Proving the ground-state spin of an eight-site piece of the triangular lattice as the repulsion varies

The sites, with one orbital each, lie on a triangular grid:

 1   2
   3       4
     5   6   7
   8

The nine nearest-neighbour bonds are 1–2–3, 5–6–7, 1–3, 3–5, 4–6, 4–7 and 5–8. The Hamiltonian is H = −t Σ hᵢⱼ + U Σ nᵢ↑nᵢ↓, where hᵢⱼ = Σσ (c†ᵢσ cⱼσ + h.c.) hops along a bond. Here t = 1, so energies are in units of t.

E(S) is the finite model's lowest energy with eight electrons and total spin S. Which spin is lowest at each point of 1 ≤ U ≤ 3?

Lower bounds are rounded down, intervals where the spin is proved are rounded inwards, and those that contain a crossing outwards. Percentages come from the printed intervals.

The one-electron levels are −2.414, −2, −1, 0.414, 1 (three times) and 2, so eight free electrons close a shell below a gap of 0.586. Values on a grid prove nothing in between, but each E is a minimum of functions linear in U, and so is concave. It therefore lies above the chord through any two lower bounds, between their points, and below the straight line ⟨H(U)⟩ of any one trial state, whose slope is that state's number of doubly occupied sites. The lower bounds below come from verified Cholesky factorizations (the numbers of multiplets are 1764 for S = 0 and 2352 for S = 1; 23 s in all), and the lines from the lowest state at each point, rounded upwards.

U | E(0) ≥ | line above E(0) | E(1) ≥ | line above E(1) | other spins ≥
1 | −7.9148 | −9.8497 + 1.9351U | −7.6728 | −9.2662 + 1.5936U | −6.0940
1.6 | −6.8141 | −9.5787 + 1.728U | −6.7720 | −9.0258 + 1.4088U | −5.4013
1.75 | −6.5593 | −9.4811 + 1.6697U | −6.5641 | −8.9483 + 1.3625U | −5.2405
2 | −6.1547 | −9.285 + 1.5652U | −6.2331 | −8.8046 + 1.2858U | −4.9837
3 | −4.9987 | −7.9795 + 0.9937U | −5.0952 | −8.0824 + 0.9958U | −4.0943

The lines above E(1) from U = 2 and 3 meet at U ≈ 2.49034, at a height of −5.6025. The nearest rival chord, under E(0), is at −5.5879 there and clears both ends too, so S = 1 on that whole interval. Between U = 1.6 and 1.75, the chord under E(1) minus the line −9.5787 + 1.728U above E(0) goes from 0.0419 to −0.0094, which gives S = 0 from 1.6 up to 1.722. Between U = 1.75 and 1.6, the chord under E(0) minus the line −8.9483 + 1.3625U above E(1) goes from 0.004625 to −0.0458, which gives S = 1 from 1.75 down to 1.7363. The points were chosen one at a time, each near the middle of a long stretch that was still open. Using every interval's chords and the lines from its two ends, they decide this much:

point added | proved | share of the range left open
1 and 3 | S = 0 on (1, 1.37); S = 1 on (2.8, 3) | 72%
2 | S = 0 on (1, 1.48); S = 1 on (1.84, 3) | 18%
1.6 | S = 0 on (1, 1.71); S = 1 on (1.78, 3) | 3.5%
1.75 | S = 0 on (1, 1.7324); S = 1 on (1.7363, 3) | 0.20%

The singlet and the triplet cross somewhere in 1.7324 ≤ U ≤ 1.7363. At U = 1.75 their lines' slopes are 1.6697 and 1.3625, so raising U favours the triplet.